A particle in a polyomino of 14 squares with two partitions

· · A B ·
C D E F G
H I J K ·
L M N · ·

A to N are unit squares. Walls of zero thickness stand between H and I and between I and M. Bound the lowest eigenvalue λ of the continuum −∇² in the lettered region, with ψ = 0 on its walls. How much does λ rise when one square is removed?

Bounds, including those on each rise, are rounded outwards (lower ones down, upper ones up). Gaps and rises come from the printed bounds.

Enlarging the region lowers λ, so the enclosing 5×4 box gives λ ≥ π²(1/25 + 1/16) ≥ 1.011. Rounding it into a disc of the same area 14 also lowers it (Faber–Krahn), so λ ≥ 2.4048²π/14 ≥ 1.297. Along a wall-to-wall chord of length ℓ, the kinetic energy is at least π²/ℓ² per unit probability. Summed over the axis-parallel chords through a point, 1/ℓ² is 1/25 + 1/16 = 41/400 in E; 1/25 + 1/9 = 34/225 in C and F; 1/16 + 1/9 = 25/144 in J and N; 1/9 + 1/9 = 2/9 in K and L; 1/25 + 1/4 = 29/100 in D; 1/16 + 1/4 = 5/16 in A; and no less in B, G, H, I and M. So λ ≥ 41π²/400 ≥ 1.011.

The inscribed 2×3 rectangle ABEFJK gives λ ≤ 13π²/36 ≤ 3.565. A better trial state mixes the normalized ground states of four rectangles, each extended by zero: u₁ on ABEFJK (2×3, level 3.565), u₂ on DEFIJK (3×2, level 3.565), u₃ on CDEFG (5×1, level 10.27) and u₄ on AEJN (1×4, level 10.49). Where they overlap, (∫uᵢuⱼ, ∫∇uᵢ·∇uⱼ) is (0.656, 1.44) for u₁u₂; (0.528, 0.788) for u₁u₃; (0.534, 1.65) for u₁u₄; (0.543, 1.56) for u₂u₃; (0.607, 1.05) for u₂u₄; (0.326, 0.331) for u₃u₄. These are rounded to the safe side, and ψ = 10u₁ + 10u₂ + u₃ + u₄ has ∫ψ² ≥ 378.092 and ∫|∇ψ|² ≤ 1123.382, so λ ≤ 2.972.

Hersch's method gives each shared edge its own number p, and adds p∫ψ² over that edge to the energy on one side and −p∫ψ² on the other, which changes nothing in total. Each square then separates into intervals with these Robin coefficients at their ends (∞ at walls), and λ is at least the lowest square's level. The table gives each interval's two coefficients and its ground state, with rounded constants and coordinates measured within the square, and adds up the exact levels, each rounded down.

square | x ends: ground state | y ends: ground state | level ≥
A | (∞, 0.2): sin(1.69x) | (−1.2, ∞): sinh(0.790(1−y)) | 2.851 − 0.625 = 2.226
B | (−0.2, ∞): sin(1.43(1−x)) | (−0.9, ∞): sin(0.542(1−y)) | 2.050 + 0.294 = 2.344
C | (∞, −2): sinh(1.92x) | (2.7, ∞): sin(2.41(1−y)) | −3.668 + 5.819 = 2.151
D | (2, −1.1): sinh(1.01x + 0.55) | (0.4, ∞): sin(1.79(1−y)) | −1.015 + 3.206 = 2.191
E | (1.1, 0.2): cos(1.02x − 0.82) | (0.2, 1.2): cos(1.04y − 0.19) | 1.036 + 1.090 = 2.126
F | (−0.2, 2.8): sin(1.03(1−x) + 0.35) | (0.5, 0.9): cos(1.11y − 0.42) | 1.054 + 1.225 = 2.279
G | (−2.8, ∞): sinh(2.78(1−x)) | (∞, ∞): sin(πy) | −7.720 + 9.869 = 2.149
H | (∞, ∞): sin(πx) | (−0.3, −2.7): cosh(2.73y − 0.11) | 9.869 − 7.447 = 2.422
I | (∞, −0.8): sin(0.759x) | (∞, −0.4): sin(1.26y) | 0.576 + 1.598 = 2.174
J | (0.8, 0.7): cos(1.15x − 0.61) | (2, −0.2): sin(0.925y + 0.43) | 1.328 + 0.855 = 2.183
K | (−0.7, ∞): sin(0.921(1−x)) | (∞, −0.5): sin(1.17y) | 0.847 + 1.358 = 2.205
L | (∞, −1.2): sinh(0.790x) | (∞, 0.3): sin(1.74y) | −0.625 + 3.032 = 2.407
M | (1.2, −2.7): cosh(2.71x + 0.48) | (∞, ∞): sin(πy) | −7.341 + 9.869 = 2.528
N | (2.7, ∞): sin(2.41(1−x)) | (∞, −2): sinh(1.92y) | 5.819 − 3.668 = 2.151

Hence λ ≥ 2.126, set by E. Subdividing tightens this. Each row below uses the optimal p on its grid for the lower bound, and Rayleigh–Ritz with piecewise biquadratic functions for the upper one. Graded parts grow as 1:3:5:… from both ends.

parts per side | numbers p | functions | lower | upper | gap/upper | time
1 | 17 | 34 | 2.197 | 2.486 | 12% | 9 ms
2 equal | 90 | 180 | 2.282 | 2.454 | 7.0% | 20 ms
4 equal | 404 | 808 | 2.351 | 2.438 | 3.6% | 50 ms
8 equal | 1704 | 3408 | 2.389 | 2.431 | 1.7% | 0.2 s
8 graded | 1704 | 3408 | 2.407 | 2.427 | 0.82% | 0.2 s
16 graded | 6992 | 13984 | 2.4193 | 2.4250 | 0.24% | 1.0 s

The certificate's 2.126 closes 73% of the gap between Faber–Krahn's 1.297 and the upper bound 2.4250.

Removing a square can only raise λ. The same method encloses the new level, here for seven of the squares, favouring the well-occupied ones, beside the (uncertified) probability that each held before. Rises are measured from [2.4193, 2.4250].

removed | probability | lower | upper | rise
B | 4.1% | 2.898 | 2.912 | 19% to 21%
E | 32% | 6.742 | 6.810 | 178% to 182%
F, which cuts off G | 19% | 3.925 | 3.948 | 61% to 64%
G | 0.4% | 2.531 | 2.540 | 4.3% to 5.0%
I | 4.9% | 2.978 | 2.989 | 22% to 24%
J | 20% | 4.141 | 4.157 | 70% to 72%
K | 7.2% | 3.461 | 3.480 | 42% to 44%